One electron on the bare nuclei of C₃H₄Cl₂O (SMILES CC(=O)C(Cl)Cl)

The 10 nuclei of C₃H₄Cl₂O are fixed by this idealized Z-matrix, in bohr and degrees:
C1
C2 C1 2.85
O3 C2 2.35 C1 120
C4 C2 2.85 C1 119 O3 180
Cl5 C4 3.35 C2 110 C1 55
Cl6 C4 3.35 C2 110 C1 −70
H7 C1 2.05 C2 110 O3 105
H8 C1 2.05 C2 109 O3 −15
H9 C1 2.05 C2 111 O3 −135
H10 C4 2.05 C2 109 C1 175
One nonrelativistic electron in ℝ³ has H = −½Δ − Σ Zᵢ/rᵢ in atomic units. We enclose the deepest levels of this ion, C₃H₄Cl₂O⁶³⁺.

Bounds are rounded outwards (lower ones down, upper ones up). Percentages come from the printed numbers.

Near a nucleus Z, the other 9 attract by Φ + U₁ + U₂ + …, where the multipole Uₗ has the angular mean square (Mₗrˡ)²/(2l+1), so M₁ is the field. Its 1s level should be near e = −Z²/2 − Φ. Distances are shown rounded, but all sums use them unrounded.
Cl5: Φ = 6/6.003 + 6/5.09 + 8/6.95 + 6/3.35 + 17/5.58 + 1/5.55 + 1/7.97 + 1/6.33 + 1/4.47 ≈ 8.852, so e ≈ −153.352. The fields, 0.55 from Cl6, 0.53 from C4, 0.23 from C2, 0.17 from C1 and 5 more, combine to M₁ = 1.54; M₂ = 0.268 and M₃ = 0.054.
Cl6: Φ = 6/6.30 + 6/5.09 + 8/6.74 + 6/3.35 + 17/5.58 + 1/7.50 + 1/7.82 + 1/5.54 + 1/4.36 ≈ 8.825, so e ≈ −153.325. The fields, 0.55 from Cl5, 0.53 from C4, 0.23 from C2, 0.18 from O3 and 5 more, combine to M₁ = 1.54; M₂ = 0.270 and M₃ = 0.055.

Cutting space into disjoint balls and their exterior, with Neumann conditions, lowers every level. For a nucleus alone in a ball of radius d, the slopes of hydrogen's regular s and p solutions at Zd give floors, in units of Z²: Cl (d = 0.9) has its first two levels above −0.501×289 and −0.126×289; O (d = 0.6) has no level under −0.509×64; C (d = 0.7) has no level under −0.522×36; H (d = 0.5) has no level under −3.056. In Cl5's ball the others attract by at most Σ Z/(distance − 0.9) ≈ 6/5.10 + 6/4.19 + 8/6.05 + 6/2.45 + 17/4.68 + 1/4.65 + 1/7.07 + 1/5.43 + 1/3.57, which rounds up to 10.9. The exterior's potential is harmonic, so it is lowest on some ball's surface. For each ball, here are that attraction, the floors under its first two levels, and the floor under the potential on its surface.
ball | others | first | second | surface
C1 | 15.0 | −33.8 | – | −23.6
C2 | 19.4 | −38.2 | – | −28.0
O3 | 12.9 | −45.5 | – | −26.3
C4 | 20.5 | −39.3 | – | −29.1
Cl5 | 10.9 | −155.7 | −47.4 | −29.8
Cl6 | 10.8 | −155.6 | −47.3 | −29.7
H10 (the worst H) | 17.6 | −20.7 | – | −19.6
So at most 2 levels lie under ρ = −47.4, set by Cl5's second level, and the ground energy is at least −155.7, against −2048 for the united atom. The balls tried give no ρ a full hartree above the 1s levels of C and O, so those aren't enclosed.

With that count, Temple's lower bound lies about σ²/(−47.4 − e) under the energy of a trial function with variance σ². A plain 1s has σ² ≈ M₁²/Z² + 9M₂²/2Z⁴ + 45M₃²/Z⁶. The factor 1 + Σ Uₗ(1/(lZ²) + r/((l+1)Z)), over l ≤ L, cancels those multipoles and gains about 9M₁²/4Z⁴ + 15M₂²/2Z⁶ + 525M₃²/8Z⁸.
Cl5: σ² ≈ 1.54²/289 + 0.268²/18560 + 0.054²/536390 ≈ 0.0082, and with every remainder bounded it is at most 0.0082, costing 0.0082/106 = 7.7×10⁻⁵. Polarizing gains 6.4×10⁻⁵ + 2.2×10⁻⁸ + 2.7×10⁻¹¹, and leaves σ² ≤ 4.4×10⁻⁶, 3.6×10⁻⁸, 3.0×10⁻⁸ for L = 1, 2, 3.
Cl6: σ² ≈ 1.54²/289 + 0.270²/18560 + 0.055²/536390 ≈ 0.0082, and with every remainder bounded it is at most 0.0083, costing 0.0083/106 = 7.8×10⁻⁵. Polarizing gains 6.4×10⁻⁵ + 2.3×10⁻⁸ + 2.8×10⁻¹¹, and leaves σ² ≤ 4.5×10⁻⁶, 3.6×10⁻⁸, 3.0×10⁻⁸ for L = 1, 2, 3.

Lehmann's method treats the 2 functions together: if (H−λ)(H−ρ) is negative on the span of m of them, m levels lie between λ and ρ. Terms between sites are bounded by Cauchy–Schwarz. This and Ritz's upper bounds take 0.2 s of interval arithmetic. The table has each level's enclosure without polarization, its widths before rounding as L grows, and the best enclosure.
level | near | L=0 | widths at L=1, 2, 3 | best | width/Φ
1 | Cl5 | [−153.352048, −153.351969] | 4×10⁻⁸, 3×10⁻¹⁰, 2×10⁻¹⁰ | [−153.352033189, −153.352033188] | 1×10⁻⁸%
2 | Cl6 | [−153.325516, −153.325437] | 4×10⁻⁸, 3×10⁻¹⁰, 2×10⁻¹⁰ | [−153.325501434, −153.325501433] | 1×10⁻⁸%

The Cl levels spread over at least 0.0265, from Cl5 up to Cl6. To more digits Cl6's e is in [−153.3254376, −153.3254375], so level 2 lies between 6.38×10⁻⁵ and 6.40×10⁻⁵ below it. The balls' −155.7 was 1.5% too low.